Replacing the long-range repulsion in a 12-dot piece of the triangular lattice by a short-range lower bound

The dots, with one orbital each, lie on a triangular grid:

 1   2   3
   4   5   6   7   8
             9      10
              11  12

The 17 nearest-neighbour bonds are 1–2–3, 4–5–6–7–8, 11–12, 1–4, 2–4, 2–5, 3–5, 3–6, 6–9, 7–9, 8–10, 9–11 and 10–12. The Hamiltonian is H = −t Σ hᵢⱼ + U Σ nᵢ↑nᵢ↓ + Σ Vᵢⱼnᵢnⱼ, where hᵢⱼ = Σσ (c†ᵢσ cⱼσ + h.c.) hops along a bond. Here t = 1 and U = 4, so energies are in units of t. The last sum has each pair of dots once. At r spacings apart, Vᵢⱼ is 1/r rounded to 0.01.

E₀ is the lowest energy of this finite extended Hubbard model with three electrons. How much of the repulsion can a short-range model keep, while staying below it as an operator?

Bounds are rounded outwards (lower ones down, upper ones up), and the uniform repulsion W is rounded down. Errors come from the printed numbers.

Up to one-body terms the repulsion is ½Σᵢⱼ Vᵢⱼnᵢnⱼ, with Vᵢᵢ = U. Some of its rows are:
dot 1: 4.00, 1.00, 0.50, 1.00, 0.58, 0.38, 0.28, 0.22, 0.29, 0.19, 0.23, 0.19
dot 2: 1.00, 4.00, 1.00, 1.00, 1.00, 0.58, 0.38, 0.28, 0.38, 0.23, 0.28, 0.23
dot 3: 0.50, 1.00, 4.00, 0.58, 1.00, 1.00, 0.58, 0.38, 0.50, 0.29, 0.33, 0.28
dot 4: 1.00, 1.00, 0.58, 4.00, 1.00, 0.50, 0.33, 0.25, 0.38, 0.22, 0.29, 0.23
dot 5: 0.58, 1.00, 1.00, 1.00, 4.00, 1.00, 0.50, 0.33, 0.58, 0.28, 0.38, 0.29
dot 6: 0.38, 0.58, 1.00, 0.50, 1.00, 4.00, 1.00, 0.50, 1.00, 0.38, 0.50, 0.38

Put xᵢ = nᵢ − ρᵢ, with ρ = (0.2, 0.41, 0.29, 0.31, 0.39, 0.3, 0.21, 0.16, 0.21, 0.19, 0.15, 0.18) rounded from the density of H's numerical ground state, so that Σxᵢ = 0; all eigenvalues below are on such neutral vectors. If V − W is positive semidefinite on them, dropping ½x·(V − W)x can only lower the energy. This is Onsager's argument, and it leaves the repulsion W and a one-body potential. The simpler model's ground state, tried in the full H, also gives an upper bound. A uniform on-site W can be as large as V's least eigenvalue, 2.629, whose charge pattern is (0.22, −0.37, 0.26, −0.17, 0.42, −0.61, 0.26, −0.17, 0.22, 0.05, −0.14, 0.03). With W = 2.62, the dropped term's mean in H's numerical ground state is spread over V's eigenvectors as follows.

eigenvalue v | ⟨x²⟩ along it | ½(v − 2.62)⟨x²⟩
2.629 | 0.2931 | 0.001
2.658 | 0.1830 | 0.003
2.766 | 0.3048 | 0.022
2.832 | 0.2545 | 0.027
2.917 | 0.1991 | 0.030
3.047 | 0.2130 | 0.045
3.209 | 0.2875 | 0.085
3.624 | 0.2097 | 0.105
3.929 | 0.1626 | 0.106
4.412 | 0.1659 | 0.149
5.900 | 0.0641 | 0.105

A small semidefinite program then chooses, for each of three ranges, a W that is positive semidefinite on neutral vectors and makes that mean nearly least, and V − W ⪰ 0 is checked exactly after rounding. The longest-ranged W is not shown. The table has each entry where some W isn't 0.

dot or pair | V | W on-site | W up to one bond
1 | 4.00 | 2.70 | 3.64
2 | 4.00 | 2.67 | 3.38
3 | 4.00 | 2.81 | 3.11
4 | 4.00 | 2.82 | 3.54
5 | 4.00 | 2.62 | 2.96
6 | 4.00 | 2.47 | 3.17
7 | 4.00 | 2.62 | 3.20
8 | 4.00 | 2.65 | 3.34
9 | 4.00 | 2.68 | 3.23
10 | 4.00 | 2.62 | 3.39
11 | 4.00 | 2.51 | 3.32
12 | 4.00 | 2.77 | 3.38
1–2 | 1.00 | 0 | 0.57
1–4 | 1.00 | 0 | 0.62
2–3 | 1.00 | 0 | 0.31
2–4 | 1.00 | 0 | 0.49
2–5 | 1.00 | 0 | 0.24
3–5 | 1.00 | 0 | 0.11
3–6 | 1.00 | 0 | 0.26
4–5 | 1.00 | 0 | 0.32
5–6 | 1.00 | 0 | 0.24
6–7 | 1.00 | 0 | 0.36
6–9 | 1.00 | 0 | 0.38
7–8 | 1.00 | 0 | 0.42
7–9 | 1.00 | 0 | 0.39
8–10 | 1.00 | 0 | 0.50
9–11 | 1.00 | 0 | 0.42
10–12 | 1.00 | 0 | 0.48
11–12 | 1.00 | 0 | 0.49

Each interacting model's energy is certified by Cholesky factorization in every spin sector, in about 0.04 s. The best determinant found gives −6.585, which is 0.180 above the last row's upper bound. Errors are measured from that bound, as shares of this correlation energy.

W | largest eigenvalue of V − W | dropped term's mean in H's state | Σ⟨nᵢ↑nᵢ↓⟩ in the simpler model | E₀ ≥ | E₀ ≤ | lower bound's error
none (Hartree) | 5.90 | 3.741 | 0.17 | −10.708 | −6.414 | 2191%
uniform on-site | 3.28 | 0.678 | 0.10 | −7.470 | −6.732 | 392%
on-site | 3.22 | 0.626 | 0.09 | −7.419 | −6.728 | 363%
up to one bond | 1.60 | 0.159 | 0.09 | −6.930 | −6.759 | 92%
up to two bonds | 0.52 | 0.059 | 0.09 | −6.826 | −6.764 | 34%
all of V | 0.00 | 0.000 | 0.09 | −6.766 | −6.765 | –

Cutting V off in the fluctuations x, while keeping the one-body potential, isn't safe. Taking U alone or U and the bonds' Vᵢⱼ as W leaves least eigenvalues of −1.37 and −1.46 in V − W, and gives energies of about −5.848 and −6.548, both above E₀.